A massless particle in a rounded cone in two dimensions: local-energy bounds for a nonlocal operator

In the continuum in two dimensions (ħ = c = 1), H = |p| + V(r), where |p| = √(−∇²) and V = √(1 + r²). Bound the lowest level E for m = 0, |m| = 1 and |m| = 3. Gaps are relative to the kinetic energy.

Bounds are rounded outwards (lower ones down, upper ones up). Gaps come from the printed numbers.

Dividing out r^|m| turns each sector into the radial problem in D = 2 + 2|m| dimensions. The kernel of |p| is negative off the diagonal, so Barta's inequality survives: E ≥ inf L, with L = V + (|p|ψ)/ψ, for any positive ψ. Take ψ = z^h Q(z), with z = a²/(a² + r²), h = (D + 1)/2 and a polynomial Q. Since z^h is the Poisson kernel, |p| acts on it by a derivative in a, and further derivatives give |p|z^(h+j) = z^h Tⱼ(z)/a, with T₀ = 2hz − 1 and Tⱼ₊₁ = Tⱼ + [Tⱼ/2 − (1 − z)(hTⱼ + zTⱼ′)]/(h + j). For each number of terms, a is chosen anew and linear programs choose Q, which is rounded to integers, and interval arithmetic proves each infimum. The tables show L at a few radii, the Ritz upper bound from the same functions, and the gap between the two bounds.

For m = 0, D = 2, and the recursion starts with T₀ = −1 + 3z, T₁ = −1/3 − 2z + 5z², T₂ = −1/5 − 3z/5 − 3z² + 7z³ and T₃ = −1/7 − 12z/35 − 6z²/7 − 4z³ + 9z⁴.
- a = 1.5 and Q = 1 give L = V + (−2 + 6z)/3 ≥ 2.11, tightest at r ≈ 1.2. This ψ has ⟨|p|⟩ = 2/3 and ⟨V⟩ ≈ 1.6234.
- a = 2 and Q = 1 + 2z give L = V + (−5 − 3z + 30z²)/(6Q) ≥ 2.168, tightest at r ≈ 1.1.
- a = 2.5 and Q = 1 + 85z + 227z² give L = V + (−2242 − 9096z − 7680z² + 47670z³)/(75Q) ≥ 2.22, tightest at r ≈ 0 and 1.3.
- a = 2.5 and Q = 1 + 15z + 147z² − 23z³ give L = V + (−2248 − 7512z − 24240z² + 78470z³ − 14490z⁴)/(175Q) ≥ 2.2236, tightest at r ≈ 0 and 1.6.
- a = 2.5 and Q = 54 − 193z + 2919z² + 1181z³ − 3097z⁴ + 1475z⁵ give L ≥ 2.23247, tightest at r ≈ 0.98 and 2.1.
terms | L(0.2) | L(0.6) | L(1.2) | L(2.5) | L(6) | lower | upper | gap | lower bound's time
1 | 2.318 | 2.224 | 2.115 | 2.555 | 5.534 | 2.11 | 2.2901 | 24% | 6 ms
2 | 2.219 | 2.195 | 2.170 | 2.543 | 5.388 | 2.168 | 2.2359 | 9.0% | 0.2 s
3 | 2.222 | 2.226 | 2.222 | 2.327 | 3.493 | 2.22 | 2.2329 | 1.7% | 0.3 s
4 | 2.2253 | 2.2325 | 2.2295 | 2.2663 | 2.8106 | 2.2236 | 2.23273 | 1.2% | 0.3 s
6 | 2.23261 | 2.23271 | 2.23257 | 2.23321 | 2.3954 | 2.23247 | 2.232712 | 0.032% | 0.4 s
With up to eight terms Ritz reaches 2.232711, which leaves a gap of 0.032% of the kinetic energy, itself about 0.754.

For |m| = 1, D = 4, and the recursion starts with T₀ = −1 + 5z, T₁ = −1/5 − 2z + 7z², T₂ = −3/35 − 3z/7 − 3z² + 9z³ and T₃ = −1/21 − 4z/21 − 2z²/3 − 4z³ + 11z⁴.
- a = 2 and Q = 1 give L = V + (−1 + 5z)/2 ≥ 2.897, tightest at r ≈ 1.3. This ψ has ⟨|p|⟩ = 1 and ⟨V⟩ ≈ 2.07484.
- a = 2.5 and Q = 1 + 1869z give L = V + (−3748 − 37330z + 130830z²)/(25Q) ≥ 2.919, tightest at r = 0.
- a = 3 and Q = 3 − 12z + 19z² give L = V + (−26 + 360z − 1645z² + 1995z³)/(35Q) ≥ 2.954, tightest at r ≈ 0 and 2.3.
- a = 3 and Q = 1 + 19z + 160z² + 567z³ give L = V + (−1593 − 7335z − 25375z² − 28980z³ + 218295z⁴)/(105Q) ≥ 2.976, tightest at r ≈ 0 and 2.0.
- a = 2.5 and Q = 326 − 3488z + 17314z² − 18919z³ + 9024z⁴ − 1389z⁵ give L ≥ 2.99196, tightest at r ≈ 1.1 and 2.1.
terms | L(0.3) | L(0.8) | L(1.5) | L(3) | L(8) | lower | upper | gap | lower bound's time
1 | 2.989 | 2.936 | 2.903 | 3.432 | 7.709 | 2.897 | 3.0749 | 15% | 7 ms
2 | 2.923 | 2.932 | 2.953 | 3.315 | 6.620 | 2.919 | 2.9953 | 6.4% | 0.2 s
3 | 2.962 | 2.989 | 2.988 | 3.034 | 8.017 | 2.954 | 2.9929 | 3.2% | 0.3 s
4 | 2.982 | 2.998 | 2.988 | 3.038 | 4.041 | 2.976 | 2.9924 | 1.4% | 0.3 s
6 | 2.99233 | 2.99222 | 2.99212 | 2.99363 | 6.663 | 2.99196 | 2.992315 | 0.030% | 0.6 s
With up to eight terms Ritz reaches 2.992311, which leaves a gap of 0.029% of the kinetic energy, itself about 1.20.

For |m| = 3, D = 8, and the recursion starts with T₀ = −1 + 9z, T₁ = −1/9 − 2z + 11z², T₂ = −1/33 − 3z/11 − 3z² + 13z³ and T₃ = −5/429 − 12z/143 − 6z²/13 − 4z³ + 15z⁴.
- a = 2.5 and Q = 1 give L = V + (−2 + 18z)/5 ≥ 4.028, tightest at r ≈ 1.9. This ψ has ⟨|p|⟩ = 8/5 and ⟨V⟩ ≈ 2.5737.
- a = 3 and Q = 1 + 1081z + 3769z² give L = V + (−23297 − 314910z + 57816z² + 4850703z³)/(297Q) ≥ 4.072, tightest at r ≈ 2.2.
- a = 3 and Q = 1 − 12z + 86z² − 34z³ give L = V + (−805 + 5319z − 160578z² + 537966z³ − 218790z⁴)/(1287Q) ≥ 4.09, tightest at r ≈ 0 and 2.3.
- a = 3 and Q = 955 − 8579z + 27246z² − 22518z³ + 4824z⁴ + 1559z⁵ give L ≥ 4.11203, tightest at r ≈ 2.4 and 3.8.
- With two terms the search removed under 15% of the error, so no bound is listed.
terms | L(0.4) | L(1.2) | L(2.5) | L(5) | L(12) | lower | upper | gap | lower bound's time
1 | 4.187 | 4.088 | 4.093 | 5.419 | 11.791 | 4.028 | 4.1737 | 8.0% | 10 ms
3 | 4.174 | 4.137 | 4.087 | 5.022 | 10.279 | 4.072 | 4.1138 | 2.3% | 0.3 s
4 | 4.104 | 4.128 | 4.094 | 4.678 | 10.791 | 4.09 | 4.1126 | 1.2% | 0.4 s
6 | 4.11326 | 4.11223 | 4.11205 | 4.315 | 12.098 | 4.11203 | 4.112532 | 0.027% | 0.6 s
With up to eight terms Ritz reaches 4.112528, which leaves a gap of 0.027% of the kinetic energy, itself about 1.83.

The step from m = 0 to |m| = 1 is between 0.75924 and 0.75985.